Enclosing the natural occupation numbers of 1,4-difluorobenzene

1,4-Difluorobenzene, C₆H₄F₂, has the SMILES Fc1ccc(F)cc1, whose order numbers its heavy atoms. It is held planar, with these (y, z) in Å and their images under y → −y and z → −z: F1 (0, −2.72), C2 (0, −1.37), C3 (1.22, −0.70). Hydrogens lie on the outer bisectors, with C–H = 1.09 Å. Ĥ is the Coulomb Hamiltonian of 10 π electrons (48 more are frozen) in 8 orbitals: π₁² π₂² π₃² π₄² π₅² of Hartree–Fock (RHF) in cc-pVDZ, and the 3 virtual π combinations closest to the STO-3G space. Its rounded integrals define a finite-basis problem, not the continuum one. Energies are in mEh, with totals counted from E(RHF) = −428.431 Eh. The Fock levels are π₁ −696 (41% each on F1 and F6), π₂ −691 (44% each on F1 and F6), π₃ −514, π₄ −366, π₅ −342 (27% each on C2 and C5), π₆ 206, π₇ 218 (32% each on C2 and C5) and π₈ 438 (17% each on C2 and C5). Percentages are uncertified weights of orbitals on atoms and, below, of vectors in excitations i → a of the RHF determinant (only the largest are listed).

ψ is the lowest of 320 ¹Ag states (in D₂h), and n₁ ≥ … ≥ n₈ are the eigenvalues of its spin-summed one-electron density matrix. Given sharp floors L under its energy and β under the next level, bound them from the energies E and occupations of trial states φ: Ritz vectors in the Hartree–Fock determinant's Krylov spaces. Bounds are rounded outwards. Widths are taken from the printed bounds; other table entries, intermediate steps and diagnostics use unrounded values.

As an exception, sums of occupations come from their rounded bounds. The margin (±) from Weyl's inequality is rounded up.

The second ¹Ag level (29% π₃ → π₇), rounded down, is β = 306. A verified Cholesky factorization of Ĥ − β plus a rank-one term proves that only ψ lies below it (this step needs the whole matrix, and is not timed below). A converged Temple bound gives L ≈ −68.330. By Eckart, the angle between φ and ψ has sin²θ ≤ (E − L)/(β − L). Half of any orbital's occupation is a probability, sin²α, and no measurement separates two states by more than their angle, so α moves by at most θ. By min–max this holds for each n_k.

Krylov 4 lies 0.52042 above L, so θ ≤ arcsin √(0.52042/374.330) ≈ 0.03730. Its n₆ = 0.0787 has α = 0.1997, so ψ's lies between 2 sin²(0.1997 − θ) and 2 sin²(0.1997 + θ), in [0.052, 0.111]. Its n₅ = 1.9238 has α = 1.3743, so ψ's lies between 2 sin²(1.3743 − θ) and 2 sin²(1.3743 + θ), in [1.892, 1.950]. Weyl's inequality with the trace distance gives only n₆ = 0.0787 ± 0.0746. The last column divides by the uncertified true n₆ = 0.0811.
φ | dimension | ms to find φ | E − L | θ ≤ | true θ (uncertified) | n₅ of φ | of ψ | n₆ of φ | of ψ | width/n₆
RHF | 1 | <0.1 | 68.3 | 0.442 | 0.31 | 2 | [1.634, 2] | 0 | [0, 0.366] | 4.5
Krylov 2 | 2 | 0.5 | 11.2 | 0.175 | 0.13 | 1.9561 | [1.798, 2] | 0.0440 | [0, 0.202] | 2.5
Krylov 4 | 4 | 1 | 0.520 | 0.0373 | 0.022 | 1.9238 | [1.892, 1.950] | 0.0787 | [0.052, 0.111] | 0.73
Krylov 6 | 6 | 1 | 0.0173 | 0.00680 | 0.0035 | 1.9205 | [1.915, 1.926] | 0.0814 | [0.076, 0.087] | 0.14
Krylov 8 | 8 | 2 | 0.00101 | 0.00165 | 0.0011 | 1.9204 | [1.9190, 1.9217] | 0.0813 | [0.0799, 0.0826] | 0.033

With Krylov 8's θ ≤ 0.00165:
occupation | φ's natural orbital | in φ | α | in ψ
n₁ | 97% π₂ | 1.9997 | 1.5592 | [1.99964, 1.99981]
n₂ | 92% π₁ | 1.9996 | 1.5567 | [1.99950, 1.99970]
n₃ | 92% π₃ | 1.9656 | 1.4393 | [1.9647, 1.9665]
n₄ | 100% π₄ | 1.9215 | 1.3714 | [1.9202, 1.9228]
n₅ | 97% π₅ | 1.9204 | 1.3699 | [1.9190, 1.9217]
n₆ | 100% π₆ | 0.0813 | 0.2030 | [0.0799, 0.0826]
n₇ | 100% π₇ | 0.0794 | 0.2006 | [0.0781, 0.0808]
n₈ | 100% π₈ | 0.0325 | 0.1278 | [0.0316, 0.0334]

The weak occupations, from n₆ on, add up to [0.1896, 0.1968], while 10 less the others gives [0.1894, 0.1970]. Between 0.02 and 1.98, a common rule for choosing active orbitals, lie n₃ to n₈, and provably no others. Lowering L by 0.1 would widen n₆ to [0.068, 0.095], by 1 to [0.045, 0.127] and by 10 to [0.003, 0.255].